Electron capture from Li²⁺ (n = 4) into Ne⁹⁺ (n = 11)

An electron in ℝ³ has H = −½Δ − 10/r_A − 3/r_B in atomic units, with A and B fixed R apart. In ξ = (r_A+r_B)/R and η = (r_B−r_A)/R, the level 12oδ of NeLi¹²⁺ has axial angular momentum m = 2, no node in ξ and 9 nodes in η, and 13qδ has one more in η (the names are those of the united atom). How close do their energies E come for 40 ≤ R ≤ 60?

Bounds are rounded outwards (lower ones down, upper ones up). Percentages and the tables' bounds on the gap come from the printed numbers.

A's n = 11 parabolic state with n₁ = 0, n₂ = 8 has E ≈ −50/121 − 3/R − 198/(5R²) − 479.2/R³, and B's n = 4 state with n₂ = 1 has E ≈ −9/32 − 10/R − 20/R² + 80/R³. To order 1/R these uncertified curves meet at 7/(511/3872) = 53.0, and with all their terms at 48.1. Their combinations have 8 + 1 = 9 or 10 nodes in η.

With E = −2p²/R², 2r_Ar_B(H−E) is the sum of X = −∂(ξ²−1)∂ + 4/(ξ²−1) + p²(ξ²−1) − 13Rξ on ξ > 1 and Y = −∂(1−η²)∂ + 4/(1−η²) + p²(1−η²) − 7Rη on |η| < 1. Both levels use X's lowest eigenvalue α, with Y's tenth or eleventh β. Those never coincide, so 12oδ and 13qδ can't cross. As α + β grows with p and vanishes at a level, the level is above a trial energy exactly when α + β > 0 there. On Laguerre and Legendre series, X and Y are diagonal plus a sum of squares. Dropping the squares beyond a cut gives exact floors under α and β, and zeroing the coefficients beyond it gives ceilings.
At R = 47.7005 and p = 23.8502, 12oδ has α ≤ −517.676 and β ≤ 517.669, so α + β ≤ −0.007, and 13qδ has α ≥ −517.677 and β ≥ 517.680, so α + β ≥ 0.003. In Y, 568.8(1−η²) − 333.9η crests at η = −0.29 with the value 617.8, 100.1 above 12oδ's β ≈ 517.7, so the electron has to tunnel from B to A.

At 47.7005, cuts at N Laguerre and L Legendre terms give:
N | L | 12oδ | 13qδ | apart by at least | time
2 | 23 | [−0.751, −0.499] | [−0.720, −0.461] | overlap | 20 ms
3 | 26 | [−0.604, −0.499] | [−0.515, −0.486] | overlap | 20 ms
3 | 29 | [−0.5091, −0.4999] | [−0.5006, −0.4981] | overlap | 30 ms
3 | 32 | [−0.50062, −0.49998] | [−0.50055, −0.49991] | overlap | 30 ms
4 | 35 | [−0.5000151, −0.5000075] | [−0.4999985, −0.4999910] | 0.000009 | 30 ms
5 | 38 | [−0.5000083, −0.5000082] | [−0.4999918, −0.4999917] | 0.0000164 | 30 ms

From 40 to 60 the two trade places. The last column has each one's probability (uncertified) of being on B's side of the crest in Y's potential.
R | 12oδ | 13qδ | gap ≤ | on B
40 | [−0.545, −0.544] | [−0.526, −0.525] | 0.020 | >0.99, <0.01
47.68 | [−0.500101, −0.500100] | [−0.500051, −0.500050] | 5.1×10⁻⁵ | 0.97, 0.03
47.695 | [−0.500031, −0.500030] | [−0.500010, −0.500009] | 2.2×10⁻⁵ | 0.80, 0.20
47.7005 | [−0.50000824, −0.50000823] | [−0.49999172, −0.49999171] | 1.66×10⁻⁵ | 0.50, 0.50
47.705 | [−0.499994, −0.499993] | [−0.499974, −0.499973] | 2.1×10⁻⁵ | 0.24, 0.76
47.72 | [−0.499952, −0.499951] | [−0.499905, −0.499904] | 4.8×10⁻⁵ | 0.03, 0.97
60 | [−0.478, −0.477] | [−0.454, −0.453] | 0.025 | <0.01, >0.99

A table says nothing between its rows, but the product RE falls as R grows, by the virial theorem. So on a stretch [x, y] the gap is at least (y × 13qδ's floor at y − x × 12oδ's ceiling at x)/y. For instance,
on [57.2, 60], (57.2×0.481 − 60×0.454)/60 ≥ 0.00455;
on [55, 57.2], (55×0.484 − 57.2×0.463)/57.2 ≥ 0.00238;
on [53.4, 55], (53.4×0.487 − 55×0.47)/55 ≥ 0.00283;
on [47.70071, 47.70147], (47.70071×0.5000074 − 47.70147×0.4999881)/47.70147 ≥ 1.13×10⁻⁵;
on [47.69995, 47.70071], (47.69995×0.5000102 − 47.70071×0.499991)/47.70071 ≥ 1.12×10⁻⁵;
on [47.69917, 47.69995], (47.69917×0.5000132 − 47.69995×0.4999938)/47.69995 ≥ 1.12×10⁻⁵;
on [41.6, 43], (41.6×0.534 − 43×0.514)/43 ≥ 0.00261;
on [40, 41.6], (40×0.544 − 41.6×0.52)/41.6 ≥ 0.00307.
73 stretches prove a gap of at least 1.00×10⁻⁵, 106 stretches (4.6 s) prove 1.50×10⁻⁵, and 199 stretches (8.7 s) prove 1.63×10⁻⁵. So the least gap is in [1.63×10⁻⁵, 1.66×10⁻⁵], which fixes it to 1.8%; its top end is 0.0059% of Li²⁺'s n = 4 binding energy.

The slopes of the two series differ by 7/R² − 39.2/R³ − 1677/R⁴ = 0.00239 at R = 47.7. With that, Landau–Zener theory (no bound) gives even odds of capture in one passage at the radial speed π(1.66×10⁻⁵)²/(2 ln 2 × 0.00239) = 2.6×10⁻⁷.